36 particles with the Coulomb repulsion 1/r in a periodic 2D cell

36 identical classical particles lie in a periodic cell of area 36, which is a 1 : 3 rectangle. They and their images interact by v(r) = 1/r, in a uniform neutralizing background. Enclose e₀, the least value of the energy per particle e.

Bounds, including those on the frustration, are rounded outwards (lower ones down, upper ones up) after allowing for numerical error, which can move even a round value. Gaps come from the printed bounds.

The edges are 3.464, 10.392, and the wave exp(2πik·x) with indices (n₁ n₂) has k² = q/108, where q = 9n₁² + n₂². Take Ewald's split v = s + w with s = erfc(√π r)/r, and let a hat denote the Fourier transform. Then e = b + ½ Σ s(r) + ½ Σ m ŵ(k). The first sum is over a particle's partners and images, averaged over particles, and the second over k ≠ 0, with m = |Σ exp(2πik·x)|²/1296. The constant is b = [−ŝ(0) − w(0)]/2 = −2. Both sums are nonnegative, so e₀ ≥ −2.0001.

A Bravais lattice fits if its reciprocal basis has integer indices with determinant ±36. The best found are:
basis | q | first three r (partners) | ½ Σ s | ½ Σ m ŵ | e, at most
(2 9) (2 −9) | 117, 117 | 1.041 (4), 1.155 (2), 1.732 (2) | 0.02075 | 0.02075 | −1.95850
(3 5) (3 −7) | 106, 130 | 0.991 (2), 1.097 (2), 1.155 (2) | 0.02187 | 0.02187 | −1.95626
(1 10) (3 −6) | 109, 117 | 1.005 (2), 1.041 (2), 1.217 (2) | 0.022364 | 0.022364 | −1.95527
(2 8) (2 −10) | 100, 136 | 0.962 (2), 1.122 (2), 1.171 (2) | 0.0237303 | 0.0237303 | −1.95253
None of 304 numerical descents beats the first.

Following Delsarte and Yudin, move a function g(x) = Σ g_k cos(2πk·x)/36 from the first sum to the second. Both stay nonnegative if g lies below s summed over images and g_k ≥ −ŵ(k), and the bound rises by [g₀ − g(0)]/2. Linear programs find g, and Taylor bounds on boxes prove the inequality. Gaps are relative to the 0.0415 between b and the upper bound. Unused waves have g_k = 0, so their ½ Σ m ŵ is dropped, which is listed for the best trial on the same scale. The relaxed (dual) optimum can give an unused wave an impossible m ≤ −0.002, and the first with k² < 5.5 is named.
q up to | waves | lower bound | gap | dropped | violated | seconds
36 | 36 | −1.9953 | 89% | 50% | m(2 1) = −0.047 | 0.2
72 | 72 | −1.9841 | 62% | 50% | m(1 8) = −0.54 | 0.4
117 | 126 | −1.9768 | 44% | 7.9% | m(4 1) = −0.046 | 0.98
241 | 256 | −1.95983 | 3.2% | under 0.1% | m(3 13) = −0.26 | 1.2
361 | 382 | −1.95899 | 1.2% | under 0.1% | m(4 15) = −0.014 | 2.0
544 | 568 | −1.95895 | 1.1% | under 0.1% | m(5 18) = −0.0057 | 4.0
So −1.95895 ≤ e₀ ≤ −1.95850.

Some waves of the best certificate, with m averaged over those related by symmetry (uncertified; 0 means zero within the solvers' tolerance):
indices | number | q | k | ŵ | ŵ + g_k | m, relaxed | m, trial
(0 1) | 2 | 1 | 0.096 | 8.41 | 8.45 | 0 | 0
(0 2) | 2 | 4 | 0.192 | 3.27 | 3.30 | 0 | 0
(0 3) | 2 | 9 | 0.289 | 1.63 | 1.65 | 0 | 0
(1 9) | 4 | 90 | 0.913 | 0.0242 | 0.00619 | 0 | 0
(3 3) | 4 | 90 | 0.913 | 0.0242 | 0.0035 | 0 | 0
(3 4) | 4 | 97 | 0.948 | 0.0185 | 0.0010 | 0 | 0
(0 10) | 2 | 100 | 0.962 | 0.0165 | 0.0037 | 0 | 0
(2 8) | 4 | 100 | 0.962 | 0.0165 | 0.0021 | 0 | 0
(3 5) | 4 | 106 | 0.991 | 0.0131 | 0 | 0.058 | 0
(1 10) | 4 | 109 | 1.005 | 0.0117 | 0.00012 | 0 | 0
(2 9) | 4 | 117 | 1.041 | 0.00872 | 0 | 0.27 | 1
(3 6) | 4 | 117 | 1.041 | 0.00872 | 0 | 0.51 | 0
(0 11) | 2 | 121 | 1.058 | 0.00753 | 0 | 0.17 | 0
(1 11) | 4 | 130 | 1.097 | 0.00543 | 0 | 0.081 | 0
(3 7) | 4 | 130 | 1.097 | 0.00543 | 0 | 0.0068 | 0
(2 10) | 4 | 136 | 1.122 | 0.00438 | 0 | 0.046 | 0
(0 12) | 2 | 144 | 1.155 | 0.00329 | 0 | 0.41 | 0
(4 0) | 2 | 144 | 1.155 | 0.00329 | 0 | 0.23 | 1
(3 8) | 4 | 145 | 1.159 | 0.00318 | 0.00013 | 0 | 0
(4 1) | 4 | 145 | 1.159 | 0.00318 | 0 | 0.076 | 0
Over all waves, and from unrounded values, the trial's ½ Σ (ŵ + g_k) m is under 1% of the gap, and its pairs' s − g is the rest.

The infinite triangular crystal has e = −1.96052. This cell provably frustrates it, by between 0.0015 and 0.0021 per particle.